Second-order bounds on the dipole moment μ_z of MgCN

MgCN is linear, in the order Mg–C–N along z. It has Mg–C = 2.09 Å and C–N = 1.17 Å. Ĥ is the Coulomb Hamiltonian of 7 electrons (18 more are frozen) in 9 orbitals: 8σ² 2π⁴ 9σ¹ of Hartree–Fock (ROHF) in cc-pVDZ, and the lowest 5 of the 6 virtual combinations closest to the ANO-RCC-MB space. Its rounded integrals define a finite-basis problem, not the continuum one. Energies are in Eh, with totals counted from E(ROHF) = −291.930 Eh. The spin-averaged Fock levels are 8σ −0.491 (56% on N), 2π −0.429 (53% on N), 9σ −0.141 (98% on Mg), 3π 0.050 (95% on Mg), 10σ 0.252 (75% on Mg) and 4π 0.353 (54% on C). Percentages are uncertified weights of orbitals on atoms and, below, of vectors in excitations i → a of the ROHF determinant (only the largest are listed).

ψ is the lowest of 1524 ²A₁ states (in C₂v), and A is the dipole moment μ_z, Σqz over all charges q, about the centre of nuclear charge (in D). Operators are projected on these states. Enclose ⟨A⟩ in ψ with a width quadratic in the error of the trial states φ: configuration interaction truncated by excitation rank. A sharp floor under the second level may be used. Bounds are rounded outwards. Widths are taken from the printed bounds; other table entries, intermediate steps and diagnostics use unrounded values.

As exceptions, shares of the width and ratios quoted in the text come from the printed numbers. The bound s on the sine of φ's angle to ψ is rounded up.

The one-electron matrix of A has the rounded eigenvalues −8.9 (×2), −6.4, −3.2 (×2), 2.6, 7.1 (×2), 12, and the frozen electrons add 21.1. Filling the unrounded ones from either end with 4 up spins and 3 down spins gives A₋ = −31 ≤ A ≤ A₊ = 76. The second ²A₁ level (50% 2π → 4π), rounded down, is β = 0.165. A verified Cholesky factorization of Ĥ − β plus a rank-one term proves that only ψ lies below it (this step needs the whole matrix, and is not timed below). Let E and a be the means in φ, r = (Ĥ − E)φ, σ = ‖r‖ and f = (A − a)φ. By Temple and Eckart, the sine of φ's angle to ψ is at most s = σ/√(σ² + (β − E)²).

For x ⊥ φ, subtracting [Ĥ, |x⟩⟨φ| − |φ⟩⟨x|] from A leaves ⟨A⟩ unchanged since ψ is an eigenstate (the hypervirial theorem). In φ, the mean becomes a′ = a − 2⟨r, x⟩ and the spread ρ = ‖f − Kx‖, where K is Ĥ − E projected off φ. Splitting ψ along and across φ then puts ⟨A⟩ between a′ ∓ 2sρ + s²(A∓ − a′ ∓ 2σ‖x‖), and solving Kx ≈ f removes the term linear in s.

CISDTQ5 has E = −0.0818 and σ = 0.003923, so s = 0.003923/√(0.003923² + 0.2468²) ≈ 0.0159. It has a = −5.0969, ‖f‖ = 6.062 and ⟨r, f⟩ = −2.42×10⁻⁵. On f, K has mean 0.49101 and root mean square 0.52696, so the best multiple is x = (0.49101/0.52696²) f = 1.77 f, with ρ = 6.062×√(1 − (0.49101/0.52696)²) ≈ 2.20. With x minimizing ρ among m vectors f, Kf, …:
m | ms | ρ | ‖x‖ | a′ | 2sρ | lower | upper
0 | – | 6.06 | 0 | −5.0969 | 0.193 | −5.30 | −4.88
1 | 12 | 2.20 | 10.7 | −5.0968 | 0.0700 | −5.18 | −5.00
2 | 26 | 1.11 | 13.5 | −5.0958 | 0.0353 | −5.138 | −5.039
4 | 43 | 0.273 | 14.8 | −5.0967 | 0.00868 | −5.112 | −5.067
8 | 62 | 0.0574 | 14.9 | −5.0966 | 0.00183 | −5.105 | −5.074
16 | 91 | 0.00211 | 14.9 | −5.0965 | 6.72×10⁻⁵ | −5.104 | −5.075
32 | 140 | 2.31×10⁻⁶ | 14.9 | −5.0965 | 7.33×10⁻⁸ | −5.104 | −5.076

At m = 8 the bounds are −5.0966 − 0.00183 − 0.000253×(25.9 + 0.12) and −5.0966 + 0.00183 + 0.000253×(81.1 + 0.12). The two terms in ρ are then 12% of the width, against 92% at m = 0. The last x is 45% 9σ → 10σ, 21% 2π → 3π and 10% 2π → 4π, and its largest contributions to a′ − a are 0.00018 (8σ 2π⁴ 9σ → 3π² 4π⁴), 6.7×10⁻⁵ (8σ² 2π⁴ → 10σ² 4π⁴) and 3.1×10⁻⁵ (8σ² 2π⁴ → 9σ 10σ 4π⁴).

Diagonalization gives −5.096493, from which these errors are counted. Each row uses the first m within 15% of its best width, and the last column divides its width by 0.207, the distance from ROHF's −5.303 to the uncertified true −5.096 (A₋ or A₊ marks a bound no better than that):
φ | dimension | σ | s | error of a | of the last a′ | width at m = 0 | m used | lower | upper | relative width
ROHF | 1 | 0.319 | 0.889 | −0.21 | −0.041 | 100 | 0 | A₋ | 72 | 500
CIS | 13 | 0.319 | 0.889 | −0.20 | −0.043 | 100 | 0 | A₋ | 72 | 500
CISD | 108 | 0.0810 | 0.317 | −0.034 | −0.012 | 19 | 4 | −9 | 4 | 63
CISDT | 454 | 0.0761 | 0.299 | −0.037 | −0.0054 | 18 | 4 | −8 | 3 | 53
CISDTQ | 1009 | 0.00984 | 0.0399 | −0.0035 | −0.00024 | 1.3 | 8 | −5.15 | −4.96 | 0.92
CISDTQ5 | 1399 | 0.00392 | 0.0159 | −0.00036 | −3.5×10⁻⁵ | 0.42 | 8 | −5.105 | −5.074 | 0.15
CISDTQ56 | 1516 | 0.000162 | 0.000656 | −2.4×10⁻⁸ | −6.3×10⁻⁸ | 0.017 | 16 | −5.096506 | −5.096456 | 0.00024

For ROHF and CIS the commutator gains less than 15%. From CIS to CISDTQ56, s falls 1400-fold, the plain width 5900-fold and the corrected one 2.1×10⁶-fold. The ROHF value, −5.3029466, is first excluded by CISDTQ, and CISDTQ56 proves that correlation in this space raises ⟨A⟩ by 0.206440 to 0.206491 D. ⟨A⟩ is negative, as CISDTQ is the first to prove, so that the N end is the negative one. Of the uncertified shift, 0.207, changes of occupation (chiefly 8σ −0.008, 2π −0.130, 3π +0.016, 10σ +0.003 and 4π +0.119) supply 0.365. The other −0.158 is off-diagonal, A_pq times the density matrix, with its largest terms from 3π–4π (4×3.02×(−0.0191) ≈ −0.23), 2π–4π (4×2.52×0.00404 ≈ 0.041) and 8σ–9σ (2×1.24×0.0153 ≈ 0.038).

Changing C–N from 1.17 Å, with new orbitals, CISDTQ56 gives:
C–N | ROHF | range | s | m | ρ | a′ | lower | upper
1.00 Å | −4.96 | [−29, 75] | 0.00035 | 32 | 8.7×10⁻⁷ | −4.840888 | −4.840891 | −4.840877
1.40 Å | −5.65 | [−33, 80] | 0.0025 | 16 | 0.0050 | −5.23936 | −5.23955 | −5.23883
1.60 Å | −5.89 | [−35, 82] | 0.011 | 16 | 0.012 | −5.092 | −5.097 | −5.081
1.90 Å | −6.37 | [−38, 85] | 0.087 | 8 | 0.23 | −4.46 | −4.75 | −3.75

So ⟨A⟩ is lower at 1.40 Å than at any other value shown.